A stack of five layers of electrons and holes

Fermions with the Coulomb interaction fill parallel planes, each with density 1/(πr_s²) and a neutralizing background in that plane, with no tunnelling. In Hartree units, we bound the ground-state energy per particle, ε, for d = 2, 4 and 8.

Layer | Height z | Charge | r_s | Flavours | Principal masses
1 | 0 | −1 | 4 | 6 | 0.5
2 | d | 1 | 4 | 6 | 1
3 | 3d | 1 | 5 | 1 | 2
4 | 4d | 1 | 4 | 1 | 1, 5
5 | 5d | −1 | 3 | 2 | 5, 10

Bounds on ε are rounded outwards (lower ones down, upper ones up). Gaps and the trial's gain come from the printed numbers.

A layer with ν flavours has kinetic energy at least t = 1/(ν m r_s²), and its Fermi sea has the exchange energy −8/(3π√ν r_s), with m the masses' geometric mean and exchange reduced by the ellipse. From above, each layer is independently a sea, a polarized sea or a crystal (a polarized determinant of Gaussians on a triangular lattice). Let x be its share of the particles.

Layer | Share x | t | Exchange | Best state | Kinetic | Potential
1 | 225/1219 | 0.02083 | −0.0866 | polarized | 0.1250 | −0.2122
2 | 225/1219 | 0.01042 | −0.0866 | crystal | 0.0787 | −0.2292
3 | 144/1219 | 0.02000 | −0.170 | crystal | 0.0346 | −0.1948
4 | 225/1219 | 0.02795 | −0.204 | crystal | 0.0476 | −0.2296
5 | 400/1219 | 0.00786 | −0.199 | crystal | 0.0394 | −0.3377
So Σxt = 0.01587 and ε ≤ −0.194.

From below (Onsager, Lieb–Narnhofer), smear each charge of layer i, and its background, over a ball of radius Rᵢ, and let zᵢⱼ be the layers' distances. By Newton's theorem that can only lower repulsion, and leaves attraction alone if Rᵢ + Rⱼ ≤ zᵢⱼ. The smeared energy is positive, once the self-energies 3x/(5R) are added. A sheet's potential is −2πn|z|, so unsmearing the backgrounds costs xᵢ⟨|zᵢⱼ + h − h′| − zᵢⱼ⟩/r_s,j² for each ordered pair of layers, h and h′ being heights in their balls. Within a layer that's 18xR/(35r_s²). For hollow shells 3/5 and 18/35 become 1/2 and 2/3.

d = 2 | 1 | 2 | 3 | 4 | 5
R | 1 | 1 | 2.88 | 0.88 | 1.12
R/r_s | 0.25 | 0.25 | 0.58 | 0.22 | 0.37
self-energy | 0.11075 | 0.11075 | 0.02461 | 0.12585 | 0.17579
own background | 0.00593 | 0.00593 | 0.00700 | 0.00522 | 0.02100
Opposite charges about touch for 1–2 (1 + 1 ≤ 2), 3–5 (2.88 + 1.12 ≤ 4) and 4–5 (0.88 + 1.12 ≤ 2). The overlap 3–4 (2.88 + 0.88 > 2) costs 0.00086. So ε ≥ 0.01587 − 0.54775 − 0.04508 − 0.00086, which certifies −0.578.

d = 4 | 1 | 2 | 3 | 4 | 5
R | 2 | 2 | 4.7 | 1.88 | 2.12
R/r_s | 0.50 | 0.50 | 0.94 | 0.47 | 0.71
self-energy | 0.05537 | 0.05537 | 0.01508 | 0.05891 | 0.09287
own background | 0.01187 | 0.01187 | 0.01142 | 0.01115 | 0.03975
Opposite charges about touch for 1–2 (2 + 2 ≤ 4) and 4–5 (1.88 + 2.12 ≤ 4). The overlap 3–4 (4.7 + 1.88 > 4) costs 0.00057. So ε ≥ 0.01587 − 0.27760 − 0.08606 − 0.00057, which certifies −0.349.

d = 8 | 1 | 2 | 3 | 4 | 5
R | 4 | 4 | 5.4 | 4.3 | 3.2
R/r_s | 1.0 | 1.0 | 1.1 | 1.1 | 1.1
self-energy | 0.02769 | 0.02769 | 0.01313 | 0.02576 | 0.06153
own background | 0.02373 | 0.02373 | 0.01312 | 0.02551 | 0.06000
Opposite charges about touch for 1–2 (4 + 4 ≤ 8). The overlap 3–4 (5.4 + 4.3 > 8) costs 0.00001. So ε ≥ 0.01587 − 0.15580 − 0.14609 − 0.00001, which certifies −0.287.

ε ≥ | d = 2 | d = 4 | d = 8
equal shells | −0.535 (R = 1) | −0.336 (R = 2) | −0.303 (R = 3.1)
unequal shells | −0.502 | −0.328 | −0.298
unequal balls | −0.578 | −0.349 | −0.287
best gap/0.210, the trial's gain over Σxt | 147% | 64% | 44%